Certified bond orders and charges of a C₁₂H₁₂ non-Kekulé diradical with one pentagon in the Hubbard model

The molecule is C₁₂H₁₂, with the SMILES [CH2]C(=C)C(=C)C1=CC=C([CH2])C1=C. Its 12 carbons, numbered in that order, have one π orbital each, and the 12 bonds are 1–2–3, 4–5, 6–7–8–9–10, 11–12, 2–4, 4–6, 6–11 and 9–11. The Hamiltonian is H = −t Σ hᵢⱼ + U Σ nᵢ↑nᵢ↓, where hᵢⱼ = Σσ (c†ᵢσ cⱼσ + h.c.) hops along a bond. Here t = 1 and U = 3, so energies are in units of t.

Consider the lowest state of this finite lattice model with 12 π electrons and total spin S = Sᶻ = 0, or the equal mixture if there are several. We bound its expectation values of 12 local operators X, such as h₁₁,₁₂, n₈, n₁↑n₁↓ and S₁₁·S₁₂. A bond's order is ⟨hᵢⱼ⟩/2.

Bounds are rounded outwards (lower ones down, upper ones up, after a tiny safety margin that can shift even round values). Ratios and percentages come from the printed numbers.

The Hückel levels are −2.372, −1.876, −1.150, −1, −0.671, 0 (twice), 0.533, 0.811, 1.575, 1.918 and 2.232, so 12 free electrons leave an open shell, with two in the two orbitals at 0. A Lanczos vector of spin 0 over 853,776 determinants shows that the lowest singlet has ⟨H⟩ ≤ −7.7964, against −6.6279 for the best determinant found, a correlation energy of 1.1685. So that singlet's ⟨X⟩ lies between the least and greatest values over all moments that obey its ceiling on ⟨H⟩, make ⟨A†B⟩ a positive semidefinite matrix, and have ⟨A†Z⟩ = 0 for Z = Σnᵢ − 12 and the total Sᶻ and S⁺. They are also invariant under spin rotations and the symmetry (1↔3). A and B run over 1, cᵢσ, nᵢ, nᵢ↑nᵢ↓, cᵢ↑cᵢ↓ and the spins Sᵢ and the families below, together with adjoints, spin-rotated images and i ↔ j.

level | added | moments | ⟨H⟩ ≥ | room under the ceiling | room/correlation energy | seconds for all X
1 | nᵢ↓cᵢ↑ on the 12 atoms | 580 | −8.8148 | 1.0184 | 87% | 5.7
2 | Sᶻᵢcⱼ↑ + S⁻ᵢcⱼ↓ on the 12 bonds | 1188 | −8.2202 | 0.4238 | 36% | 21
3 | c†ᵢσ cⱼσ′ and cᵢσ cⱼσ′ on the 12 bonds | 1829 | −8.1533 | 0.3569 | 31% | 62
4 | stationarity conditions, ⟨[H, A†B]⟩ = 0, true of any eigenstate, for A and B of the form cᵢ↑ or nᵢ↓cᵢ↑ | 1965 | −8.1333 | 0.3369 | 29% | 110

Each end of each interval on ⟨X⟩ has its own verified certificate.

X | level 1 | level 2 | level 3 | level 4 | symmetry-averaged trial state
h₁₂ | [0.23, 1.42] | [0.58, 1.38] | [0.621, 1.365] | [0.782, 1.250] | 1.104
h₂₄ | [−0.49, 1.71] | [−0.06, 1.45] | [0.024, 1.408] | [0.197, 1.181] | 0.695
h₄₅ | [−0.28, 1.99] | [0.25, 1.87] | [0.339, 1.832] | [0.481, 1.602] | 1.259
h₉,₁₁ | [−0.48, 1.74] | [−0.08, 1.45] | [−0.007, 1.393] | [0.189, 1.207] | 0.632
h₁₁,₁₂ | [−0.28, 1.99] | [0.31, 1.88] | [0.397, 1.850] | [0.542, 1.606] | 1.362
h₁₁,₁₂ − h₉,₁₁ | [−1.53, 2.13] | [−0.80, 1.71] | [−0.688, 1.619] | [−0.438, 1.297] | 0.730
n₈ | [0.40, 1.62] | [0.64, 1.40] | [0.672, 1.367] | [0.820, 1.207] | 1.012
n₁₀ | [0.35, 1.62] | [0.59, 1.36] | [0.626, 1.321] | [0.778, 1.186] | 0.986
n₁↑n₁↓ | [−0.01, 0.37] | [0.00, 0.26] | [0.003, 0.242] | [0.034, 0.193] | 0.077
n₂↑n₂↓ | [−0.01, 0.59] | [0.00, 0.42] | [0.013, 0.385] | [0.079, 0.274] | 0.150
S₉·S₁₁ | [−0.71, 0.71] | [−0.49, 0.17] | [−0.437, 0.148] | [−0.390, 0.132] | −0.075
S₁₁·S₁₂ | [−0.75, 0.75] | [−0.66, 0.07] | [−0.641, 0.020] | [−0.542, −0.022] | −0.425

No level proves that bond 11–12 has a higher order than 9–11, that atom 8 has a negative π charge or that atom 10 has a positive π charge, as in the trial state. Subtracting level 4's intervals of h₁₁,₁₂ and h₉,₁₁ would give [−0.665, 1.417], 1.20 times as wide as bounding the difference itself. Stationarity narrows the intervals by 11% for S₉·S₁₁ up to 48% for n₂↑n₂↓.

A worse trial state raises the ceiling. At level 3 the interval for h₉,₁₁ then grows like this:

ceiling raised by | room | interval | width/√room
0 | 0.3569 | [−0.007, 1.393] | 2.3
0.4 | 0.7569 | [−0.329, 1.654] | 2.3
1 | 1.3569 | [−0.679, 1.862] | 2.2
5 | 5.3569 | [−1.903, 2.001] | 1.7

From the first row to the third, the width goes as the room to the power 0.45, near the ½ expected if the least energy at fixed ⟨X⟩ is quadratic in ⟨X⟩.